Density-matrix conditions for a 10-site piece of the triangular lattice in the Hubbard model

The sites, with one orbital each, lie on a triangular grid:

   1   2   3
 4   5   6   7   8
               9  10

The 16 nearest-neighbour bonds are 1–2–3, 4–5–…–10, 1–4, 1–5, 2–5, 2–6, 3–6, 3–7, 7–9 and 8–10. The Hamiltonian is H = −t Σ hᵢⱼ + U Σ nᵢ↑nᵢ↓, where hᵢⱼ = Σσ (c†ᵢσ cⱼσ + h.c.) hops along a bond. Here t = 1 and U = 2, so energies are in units of t.

We bound E₀, the lowest energy of this finite lattice model with 12 electrons and any spin, by minimizing ⟨H⟩ under conditions that every two-electron density matrix obeys. The dual solutions are verified in interval arithmetic.

Bounds are rounded outwards (lower ones down, upper ones up). Gaps, gains and their percentages come from the printed numbers.

The one-electron levels are −3.445, −2.573, −1.480, 0, 0.471, 0.734, 1, 1.426, 1.775 and 2.092, so 12 free electrons close a shell below a gap of 0.266. The best determinant found, with Sᶻ = 1, gives E₀ ≤ −5.5809 and a Lanczos vector of spin 1 over 44,100 determinants gives E₀ ≤ −6.0429, a correlation energy of 0.4620.

Averaged over spin rotations and the symmetry (8↔9), the one- and two-electron density matrices have 1883 distinct entries, which fix ⟨H⟩ and are tied by ⟨Σnᵢ⟩ = 12 and ⟨c†c(Σnᵢ − 12)⟩ = 0. Condition D asks for ⟨A†A⟩ ≥ 0 for every combination A of products cc, which gives blocks of 55 singlet and 45 triplet pairs. Alone, it lets all 66 electron pairs take the ground state of two electrons with the one-body terms divided by 11. That energy is at least −0.5689 for a singlet and −0.5471 for a triplet, so E₀ ≥ 66×(−0.5689) = −37.5474. This puts 10.44 electrons in one orbital.

Q does the same for c†c†, and G for c†c less a constant, with 100 charge and 100 spin operators. T1 and T2 ask for ⟨A†A + AA†⟩ ≥ 0 with A made of ccc or of c†cc, in which three-electron terms cancel. Here their terms lie on at most two sites or on one of the 24 connected triples. Symmetry splits the blocks further.

conditions | largest block | seconds | E₀ ≥ | gap/correlation energy
DQ | 46 | 2.4 | −7.032 | 214%
DG | 82 | 4.2 | −6.532 | 106%
DQG | 82 | 5.9 | −6.2737 | 50%
DQG + T1 | 113 | 6.6 | −6.2404 | 43%
DQG + T2 terms within a bond | 90 | 4.7 | −6.2734 | 50%
DQG + T2 terms on any two sites | 228 | 7.1 | −6.2560 | 46%
DQG + T1 + T2 | 348 | 20 | −6.1752 | 29%

The optima found violate the missing conditions by these lowest eigenvalues, for A with a unit vector of coefficients over distinct products of spin orbitals.

optimum | Q (singlet, triplet) | G (charge, spin) | T1 (spin ½, 3/2) | T2 (spin ½, 3/2)
D | −4.8, −4.8 | −16, −52 | −4.3, −3.7 | −32, −32
DQ | imposed | −0.26, −0.23 | −0.068, −0.028 | −0.28, −0.23
DG | −0.12, −0.018 | imposed | −0.068, ≥ 0 | −0.094, −0.024
DQG | imposed | imposed | −0.012, ≥ 0 | −0.021, −0.013
DQG + T1 | imposed | imposed | imposed | −0.013, −0.011

A most violated T2 operator at the DQG optimum has 1%, 75% and 24% of its weight on one, two and three sites. Of the 0.0985 that T1 and T2 gain together, T1 alone brings 34% and T2 within bonds 0.3%. Taking one block out of DQG lowers its unrounded bound by 0.186 for G's spin block, 0.163 for Q's singlets, 0.039 for D's singlets, 0.028 for G's charge block and 0.022 for Q's triplets, and by under 0.001 for D's triplets. Some of the uncertified optimal moments compare with the symmetry-averaged trial state's as follows.

moment | DQ | DQG | all five | trial state
⟨n₁⟩ | 1.200 | 1.198 | 1.200 | 1.200
⟨n₂⟩ | 1.198 | 1.190 | 1.188 | 1.189
⟨n₃⟩ | 1.222 | 1.211 | 1.200 | 1.193
⟨n₄⟩ | 1.258 | 1.266 | 1.263 | 1.253
⟨n₅⟩ | 1.160 | 1.148 | 1.145 | 1.143
⟨n₁↑n₁↓⟩ | 0.238 | 0.276 | 0.286 | 0.296
⟨n₂↑n₂↓⟩ | 0.238 | 0.279 | 0.288 | 0.301
⟨n₃↑n₃↓⟩ | 0.247 | 0.270 | 0.270 | 0.279
⟨n₄↑n₄↓⟩ | 0.274 | 0.309 | 0.317 | 0.318
⟨n₅↑n₅↓⟩ | 0.211 | 0.250 | 0.257 | 0.263
⟨h₁₂⟩ | 1.091 | 1.056 | 1.064 | 1.099
⟨h₁₄⟩ | 0.917 | 0.892 | 0.896 | 0.921
⟨h₁₅⟩ | 0.336 | 0.362 | 0.360 | 0.339
⟨h₂₃⟩ | 0.883 | 0.873 | 0.892 | 0.903
⟨h₂₅⟩ | 0.368 | 0.416 | 0.420 | 0.409
⟨S₁·S₂⟩ | −0.307 | −0.170 | −0.172 | −0.172
⟨S₁·S₄⟩ | −0.200 | −0.104 | −0.099 | −0.104
⟨S₁·S₅⟩ | 0.009 | 0.012 | 0.017 | 0.021
⟨S₂·S₃⟩ | −0.200 | −0.119 | −0.121 | −0.114
natural occupation 5 | 1.919 | 1.836 | 1.840 | 1.884
natural occupation 6 | 1.066 | 1.086 | 1.040 | 1.000
natural occupation 7 | 0.983 | 0.972 | 0.989 | 0.998
natural occupation 8 | 0.081 | 0.134 | 0.136 | 0.113

As the electron number N varies, the first three rungs give these lower bounds.

N | best determinant | trial spin | E₀ ≤ | DQ | DG | DQG | last gap/correlation energy
8 | −11.669 | 0 | −12.157 | −13.309 | −12.421 | −12.378 | 45%
9 | −10.529 | 1/2 | −11.013 | −12.313 | −11.382 | −11.321 | 64%
10 | −8.955 | 0 | −9.540 | −10.924 | −10.008 | −9.878 | 58%
11 | −7.362 | 1/2 | −7.897 | −9.172 | −8.402 | −8.211 | 59%
12 | −5.5809 | 1 | −6.0429 | −7.032 | −6.532 | −6.2737 | 50%
13 | −3.366 | 1/2 | −3.825 | −4.557 | −4.304 | −3.945 | 26%
14 | −0.684 | 0 | −1.084 | −1.657 | −1.724 | −1.166 | 21%